Confining the equilibrium size of ³Σ⁺ in two electrons on charges 5/4 and 1/2

Two electrons move in the continuum around fixed point charges: X(1) and X(2) are a distance R apart. In atomic units Ĥ = h₁ + h₂ + 1/r₁₂ + C/R, with h = −∇²/2 − (5/4)/r_X(1) − (1/2)/r_X(2). Here C/R is the centres' exact repulsion, so C is 0.625. The point group is C∞v, of whose rotations about the z axis only multiples of 45° are used to sort the states. E(R) is the lowest level in ³Σ⁺ (totally symmetric). Where is its minimum?

Bounds are rounded outwards (lower ones down, upper ones up), and each chord's constant term comes from its rounded slope. Gaps and the percentage come from the printed numbers, and the gaps are rounded up.

At each size, h is replaced by certified lower bounds on its levels, and 1/r₁₂ by the smaller (Q r₁₂ Q)⁻¹ on a set Q of orbital pairs. That is Bazley's lower bound on E, and it also gives a ρ below the next level. A normalized ψ of K correlated Gaussians gives the upper bound λ, with residual r = (Ĥ − λ)ψ. For a shift c that makes Ĥ + c positive, (Ĥ − E)(Ĥ − ρ)/(Ĥ + c) ≥ 0. This weighted form of Temple's inequality puts E within the gap μ(ρ + c)/(ρ − λ) of λ, for a certified μ ≥ ⟨r|(Ĥ + c)⁻¹|r⟩, rounded up far enough to cover the rounding of λ. An uncertified scan with a small basis locates the well and guides the choice of sizes. At R = 5.55, where ρ = −0.835 and c = 3.908:

K | λ | weighted gap
8 | −0.9215 | 0.00636·3.073/0.0865 ≤ 0.2260
16 | −0.9244 | 0.00145·3.073/0.0894 ≤ 0.0499
32 | −0.92504 | 0.000142·3.073/0.09004 ≤ 0.00485
64 | −0.925108 | 1.24×10⁻⁵·3.073/0.090108 ≤ 0.000423
128 | −0.9251136 | 9.66×10⁻⁷·3.073/0.0901136 ≤ 0.0000330
256 | −0.92511391 | 1.88×10⁻⁷·3.073/0.09011391 ≤ 0.00000642

The well's lowest upper bound is U = −0.92511391, at R = 5.55. Other sizes, each with its own c, can do with fewer Gaussians where they lie well above that:

R | Bazley | ρ | K | λ | weighted gap | best lower bound L | seconds
1.2 | −0.7598 | −0.745 | 8 | −0.7527 | 0.00630·3.435/0.0077 ≤ 2.8105 | −0.7598 | 7.7
2.1 | −0.8647 | −0.809 | 16 | −0.8606 | 0.00446·3.074/0.0516 ≤ 0.2657 | −0.8647 | 8.1
3 | −0.9039 | −0.820 | 16 | −0.9012 | 0.00280·3.032/0.0812 ≤ 0.1046 | −0.9039 | 11
3.7 | −0.9188 | −0.826 | 64 | −0.916413 | 2.90×10⁻⁵·3.046/0.090413 ≤ 0.000978 | −0.917391 | 10
4.25 | −0.9230 | −0.829 | 128 | −0.9217076 | 1.54×10⁻⁶·3.044/0.0927076 ≤ 0.0000506 | −0.9217582 | 13
4.63 | −0.9247 | −0.832 | 128 | −0.9236465 | 1.39×10⁻⁶·3.054/0.0916465 ≤ 0.0000464 | −0.9236929 | 13
4.9 | −0.9258 | −0.832 | 128 | −0.9244512 | 1.24×10⁻⁶·3.061/0.0924512 ≤ 0.0000411 | −0.9244923 | 13
5.1 | −0.9259 | −0.833 | 256 | −0.92481718 | 1.72×10⁻⁷·3.065/0.09181718 ≤ 0.00000575 | −0.92482293 | 33
5.24 | −0.9259 | −0.833 | 256 | −0.92497838 | 2.14×10⁻⁷·3.068/0.09197838 ≤ 0.00000714 | −0.92498552 | 33
5.33 | −0.9270 | −0.834 | 256 | −0.92504664 | 1.70×10⁻⁷·3.069/0.09104664 ≤ 0.00000574 | −0.92505238 | 28
5.395 | −0.9261 | −0.834 | 256 | −0.92508039 | 2.12×10⁻⁷·3.071/0.09108039 ≤ 0.00000715 | −0.92508754 | 29
5.435 | −0.9262 | −0.834 | 256 | −0.92509514 | 2.00×10⁻⁷·3.072/0.09109514 ≤ 0.00000675 | −0.92510189 | 29
5.46 | −0.9265 | −0.834 | 256 | −0.92510212 | 2.38×10⁻⁷·3.072/0.09110212 ≤ 0.00000803 | −0.92511015 | 31
5.55 | −0.9265 | −0.835 | 256 | −0.92511391 | 1.88×10⁻⁷·3.073/0.09011391 ≤ 0.00000642 | −0.92512033 | 32
5.66 | −0.9263 | −0.835 | 256 | −0.92510203 | 2.40×10⁻⁷·3.075/0.09010203 ≤ 0.00000820 | −0.92511023 | 35
5.685 | −0.9264 | −0.835 | 256 | −0.92509563 | 2.27×10⁻⁷·3.076/0.09009563 ≤ 0.00000776 | −0.92510339 | 36
5.725 | −0.9262 | −0.835 | 256 | −0.92508275 | 1.88×10⁻⁷·3.076/0.09008275 ≤ 0.00000642 | −0.92508917 | 32
5.79 | −0.9268 | −0.835 | 256 | −0.92505512 | 1.62×10⁻⁷·3.078/0.09005512 ≤ 0.00000554 | −0.92506066 | 30
5.88 | −0.9267 | −0.835 | 256 | −0.92500421 | 1.78×10⁻⁷·3.079/0.09000421 ≤ 0.00000609 | −0.92501030 | 31
6.01 | −0.9269 | −0.836 | 256 | −0.92490747 | 2.01×10⁻⁷·3.081/0.08890747 ≤ 0.00000697 | −0.92491444 | 30
6.2 | −0.9261 | −0.836 | 128 | −0.9247240 | 8.05×10⁻⁷·3.084/0.0887240 ≤ 0.0000280 | −0.9247520 | 16
6.45 | −0.9257 | −0.837 | 128 | −0.9244233 | 8.61×10⁻⁷·3.087/0.0874233 ≤ 0.0000305 | −0.9244538 | 14
6.8 | −0.9256 | −0.837 | 128 | −0.9239231 | 8.06×10⁻⁷·3.092/0.0869231 ≤ 0.0000287 | −0.9239518 | 14
7.3 | −0.9247 | −0.865 | 128 | −0.9231189 | 6.90×10⁻⁷·3.07/0.0581189 ≤ 0.0000365 | −0.9231554 | 20
8 | −0.9228 | −0.866 | 64 | −0.921940 | 6.34×10⁻⁶·3.076/0.055940 ≤ 0.000349 | −0.922289 | 8.3
8.9 | −0.9210 | −0.868 | 32 | −0.92046 | 7.36×10⁻⁵·3.082/0.05246 ≤ 0.00433 | −0.9210 | 7.7
10 | −0.9196 | −0.869 | 32 | −0.91893 | 6.20×10⁻⁵·3.089/0.04993 ≤ 0.00384 | −0.9196 | 7.3
11.3 | −0.9179 | −0.870 | 16 | −0.91728 | 0.000390·3.095/0.04728 ≤ 0.02553 | −0.9179 | 7.2

Scaling lengths by R turns R²Ĥ into a kinetic energy plus R times a fixed potential, so R²E is concave and lies above its chords. Between sizes a and b, R²(E − U) is therefore at least its own chord less |U|(R − a)(b − R). Give each size with L > U the reach w = R√((L − U)/|U|), rounded down. By Cauchy–Schwarz, E stays above U between two sizes whose reaches add up to more than the step between them:

R | L − U | w | w + next w, against the step
1.2 | 0.16531391 | 0.507 | 1.043 > 0.9
2.1 | 0.06041391 | 0.536 | 0.99 > 0.9
3 | 0.02121391 | 0.454 | 0.792 > 0.7
3.7 | 0.00772291 | 0.338 | 0.593 > 0.55
4.25 | 0.00335571 | 0.255 | 0.436 > 0.38
4.63 | 0.00142101 | 0.181 | 0.308 > 0.27
4.9 | 0.00062161 | 0.127 | 0.2174 > 0.2
5.1 | 0.00029098 | 0.0904 | 0.1521 > 0.14
5.24 | 0.00012839 | 0.0617 | 0.1051 > 0.09
5.33 | 0.00006153 | 0.0434 | 0.0722 > 0.065
5.395 | 0.00002637 | 0.0288 | 0.0483 > 0.04
5.435 | 0.00001202 | 0.0195 | 0.0305 > 0.025
5.46 | 0.00000376 | 0.011 | —
5.55 | −0.00000642 | no reach | —
5.66 | 0.00000368 | 0.0112 | 0.0303 > 0.025
5.685 | 0.00001052 | 0.0191 | 0.0487 > 0.04
5.725 | 0.00002474 | 0.0296 | 0.0735 > 0.065
5.79 | 0.00005325 | 0.0439 | 0.1061 > 0.09
5.88 | 0.00010361 | 0.0622 | 0.1504 > 0.13
6.01 | 0.00019947 | 0.0882 | 0.2102 > 0.19
6.2 | 0.00036191 | 0.122 | 0.294 > 0.25
6.45 | 0.00066011 | 0.172 | 0.413 > 0.35
6.8 | 0.00116211 | 0.241 | 0.576 > 0.5
7.3 | 0.00195851 | 0.335 | 0.777 > 0.7
8 | 0.00282491 | 0.442 | 1.035 > 0.9
8.9 | 0.00411391 | 0.593 | 1.365 > 1.1
10 | 0.00551391 | 0.772 | 1.769 > 1.3
11.3 | 0.00721391 | 0.997 | —

For small R, uniting the centres and dropping the electrons' repulsion (1s 2s, charge 7/4) gives E ≥ −1.9140625 + 0.625/R, which is at least −0.88 up to R = 0.6. Its reach there is 0.132, and 0.639 > 0.6 joins it to R = 1.2. Over R ≤ 11.3, then, E is lowest between R = 5.46 and 5.66 (±1.8%), which proves a local minimum. The chords there, rounded down to R²E ≥ 28.05263610 − 10.18894686R and 29.04447988 − 10.36765745R, keep E above −0.9251773 and −0.9252044, so that minimum is in [−0.9252044, −0.92511391]. Reaching R = 11.3 from there costs at least 0.00721391. Bazley's bounds alone first exceed U at R = 4.63 and 7.3, going outwards.